A local average in the Ising ferromagnet in a field on a two-dimensional net with coordination 4 and 6

The infinite net has sites A, B and C in each cell (x,y). The bonds are A–A(0,1), A–B, A–C(1,−1), B–B(0,1), B–C, B–C(−1,0), B–C(0,−1), C–C(0,1) and their translates, where a bare letter means cell 0. Each site has a spin + or −, and δᵢⱼ is 1 for equal spins and 0 otherwise, while uᵢ is 1 for + and 0 for −. The Boltzmann weight has a factor (4/3)^δᵢⱼ for each bond and (5/2)^uᵢ for each site. Up to a shift of the energy's zero, that is H = −ΣJσᵢσⱼ − hΣσᵢ with βJ = 0.144 and βh = 0.458. Bound ⟨uᵢ⟩ on site B, averaged over the lattice's symmetries, in any periodic Gibbs state.

Bounds are rounded outwards (lower ones down, upper ones up), and the gaps between them come from the printed numbers.

Averaging over lattice symmetries keeps a state Gibbs. In a Gibbs state any finite set of free sites has Boltzmann probabilities given its boundary (the Dobrushin–Lanford–Ruelle equations), but the boundary's distribution is unknown. So any quantity's average lies between its least and greatest conditional mean, and terms that average to zero by symmetry may be added to it first. The tables give these conditional means, with one boundary state for each distinct row of means, and in each ⟨X⟩ is the wanted average.

Let site 0 = B be free, with the boundary 1 = A, 2 = B(0,1), 3 = B(0,−1), 4 = C, 5 = C(−1,0), 6 = C(0,−1). Take X = u₀ and Y = (u₂ + u₃ + u₄ + u₅ + u₆)/5. By symmetry ⟨X⟩ = ⟨Y⟩.
boundary | odds +:− | X | Y | X + (11/8)(X − Y) | X + (2/7)(X − Y)
++++++ | 10240:729 | 0.93354 | 1 | 0.842 | 0.9146
+++++− | 640:81 | 640/721 | 4/5 | 1.008 | 0.913
++++−− | 40:9 | 40/49 | 3/5 | 1.114 | 0.878
+++−−− | 5:2 | 5/7 | 2/5 | 1.146 | 0.804
++−−−− | 45:32 | 45/77 | 1/5 | 1.113 | 0.694
+−−−−− | 405:512 | 405/917 | 0 | 1.049 | 0.568
−+++++ | 640:81 | 640/721 | 1 | 0.733 | 0.856
−++++− | 40:9 | 40/49 | 4/5 | 0.839 | 0.821
−+++−− | 5:2 | 5/7 | 3/5 | 0.871 | 0.747
−++−−− | 45:32 | 45/77 | 2/5 | 0.838 | 0.637
−+−−−− | 405:512 | 405/917 | 1/5 | 0.774 | 0.511
−−−−−− | 3645:8192 | 3645/11837 | 0 | 3645/4984 | 0.396
X + (11/8)(X − Y) is least at −−−−−−, so ⟨X⟩ ≥ 3645/4984. X + (2/7)(X − Y) is greatest at ++++++, so ⟨X⟩ ≤ 0.9146.

Using every such identity gives a linear program for the boundary states' probabilities. Each row below adds one set of free sites, which replaces any that it contains. Gaps are relative to |⟨uᵢ⟩ − 1/2|, the distance from random states, which is 0.393 at the last row's midpoint.
region added | unknowns | ⟨uᵢ⟩ ≥ | ⟨uᵢ⟩ ≤ | gap | time
each single site | 49 | 0.852 | 0.904 | 13% | 0.02 s
A, A(0,1) | 64 | 0.865 | 0.902 | 9.4% | 0.01 s
C(0,−1), B | 160 | 0.877 | 0.901 | 6.1% | 0.03 s
A, B | 304 | 0.880 | 0.900 | 5.1% | 0.09 s
A, A(0,1), A(0,2) | 364 | 0.880 | 0.900 | 5.1% | 0.1 s
A, B, A(0,1) | 732 | 0.882 | 0.900 | 4.6% | 0.7 s
A, A(0,1), B(0,1), A(0,2) | 680 | 0.882 | 0.900 | 4.6% | 0.4 s
A, C(1,0), A(0,1), B(0,1), A(0,2) | 1,240 | 0.886 | 0.900 | 3.6% | 1 s

In row 6, the range is [0.383, 0.928] from one region and its own symmetries alone, [0.843, 0.903] with identities between single sites and [0.881, 0.900] with those between pairs. With the weight (4/3)^(δᵢⱼ) changed to w^(δᵢⱼ), row 6 gives [0.768, 0.772] at w = 11/10, [0.821, 0.832] at w = 6/5, [0.964, 0.976] at w = 5/3 and [0.985, 0.999] at w = 5/2.